Rotating before bounding: the transverse-field Ising model on an open chain of five sites

Each site has a spin ½ with Pauli matrices X, Y, Z, and a string is a product of these. Enclose the lowest eigenvalue E₀ of
  H = −4Z₁Z₂ − 4Z₂Z₃ − 4Z₃Z₄ − 4Z₄Z₅ − 2X₁ − 5X₂ − 2X₃ − 5X₄ − 2X₅

Bounds, including intermediate ones, are rounded outwards (lower ones down, upper ones up). Percentages come from the rounded numbers as printed.

A sum Σ aP of mutually anticommuting strings squares to Σ a², so it is at least −√(Σ a²). Splitting the terms into such groups,
  −5X₂ − 4Z₁Z₂ ≥ −√(25 + 16) = −√41
  −2X₃ − 4Z₂Z₃ ≥ −√(4 + 16) = −2√5
  −5X₄ − 4Z₃Z₄ ≥ −√(25 + 16) = −√41
  −2X₅ − 4Z₄Z₅ ≥ −√(4 + 16) = −2√5
  −2X₁ ≥ −2
and E₀ ≥ −2 − 4√5 − 2√41 ≥ −23.7506.

A unitary U = exp(iθG/2) keeps the spectrum but changes this bound, so G and θ can be chosen to improve it. A string P that anticommutes with G becomes U†PU = cP + i·sPG, where c = cos θ and s = sin θ. G = Z₁Y₂ with c = 0.6, s = −0.8 sends
  −4Z₁Z₂ → −2.4Z₁Z₂ + 3.2X₂, −4Z₂Z₃ → −2.4Z₂Z₃ + 3.2Z₁X₂Z₃, −2X₁ → −1.2X₁ + 1.6Y₁Y₂, −5X₂ → −3X₂ − 4Z₁Z₂
and gives H′ = −6.4Z₁Z₂ + 0.2X₂ − 2.4Z₂Z₃ + 3.2Z₁X₂Z₃ − 4Z₃Z₄ − 4Z₄Z₅ − 1.2X₁ + 1.6Y₁Y₂ − 2X₃ − 5X₄ − 2X₅.
G = Z₃Y₄ with c = 0.6, s = −0.8 sends
  −4Z₃Z₄ → −2.4Z₃Z₄ + 3.2X₄, −4Z₄Z₅ → −2.4Z₄Z₅ + 3.2Z₃X₄Z₅, −2X₃ → −1.2X₃ + 1.6Y₃Y₄, −5X₄ → −3X₄ − 4Z₃Z₄
and gives H″ = −6.4Z₁Z₂ + 0.2X₂ − 2.4Z₂Z₃ + 3.2Z₁X₂Z₃ − 6.4Z₃Z₄ + 0.2X₄ − 2.4Z₄Z₅ + 3.2Z₃X₄Z₅ − 1.2X₁ + 1.6Y₁Y₂ − 1.2X₃ + 1.6Y₃Y₄ − 2X₅.
G = Z₄Y₅ with c = 0.6, s = 0.8 sends
  0.2X₄ → 0.12X₄ + 0.16Y₄Y₅, −2.4Z₄Z₅ → −1.44Z₄Z₅ − 1.92X₅, 1.6Y₃Y₄ → 0.96Y₃Y₄ − 1.28Y₃X₄Y₅, −2X₅ → −1.2X₅ + 1.6Z₄Z₅
and gives H‴ = −6.4Z₁Z₂ + 0.2X₂ − 2.4Z₂Z₃ + 3.2Z₁X₂Z₃ − 6.4Z₃Z₄ + 0.12X₄ + 0.16Y₄Y₅ + 0.16Z₄Z₅ − 3.12X₅ + 3.2Z₃X₄Z₅ − 1.2X₁ + 1.6Y₁Y₂ − 1.2X₃ + 0.96Y₃Y₄ − 1.28Y₃X₄Y₅.

Grouping again,
  −1.2X₁ − 6.4Z₁Z₂ + 3.2Z₁X₂Z₃ ≥ −7.256
  0.2X₂ + 1.6Y₁Y₂ − 2.4Z₂Z₃ ≥ −2.892
  −1.2X₃ − 6.4Z₃Z₄ + 3.2Z₃X₄Z₅ ≥ −7.256
  0.12X₄ + 0.96Y₃Y₄ + 0.16Z₄Z₅ ≥ −0.981
  −3.12X₅ − 1.28Y₃X₄Y₅ + 0.16Y₄Y₅ ≥ −3.377
so E₀ ≥ −21.762.

For an upper bound, use the original H and take these blocks side by side (unnormalized, with Z = 1 on ↑):
  |↑↑⟩ + |↑↓⟩ + |↓↑⟩ + 3|↓↓⟩ on sites 1 and 2, with ⟨X₁⟩ = ⟨X₂⟩ = ⟨Z₁Z₂⟩ = 2/3, ⟨Z₂⟩ = −2/3
  |↑⟩ + 5|↓⟩ on site 3, with ⟨X₃⟩ = 5/13, ⟨Z₃⟩ = −12/13
  |↑↑⟩ + |↑↓⟩ + |↓↑⟩ + 3|↓↓⟩ on sites 4 and 5, with ⟨X₄⟩ = ⟨X₅⟩ = ⟨Z₄Z₅⟩ = 2/3, ⟨Z₄⟩ = −2/3
A term's mean is the product of its parts' means in the blocks. This gives ⟨H⟩ = −4·(2/3) − 4·(−2/3)·(−12/13) − 4·(−12/13)·(−2/3) − 4·(2/3) − 2·(2/3) − 5·(2/3) − 2·(5/13) − 5·(2/3) − 2·(2/3) = −794/39 ≤ −20.3589.

Hence −21.762 ≤ E₀ ≤ −20.3589, a gap of 6.9% of the trial energy's depth below the spectrum's mean (at 0). Numerically (uncertified) E₀ ≈ −21.0032, so the lower bound has 54% of the slack.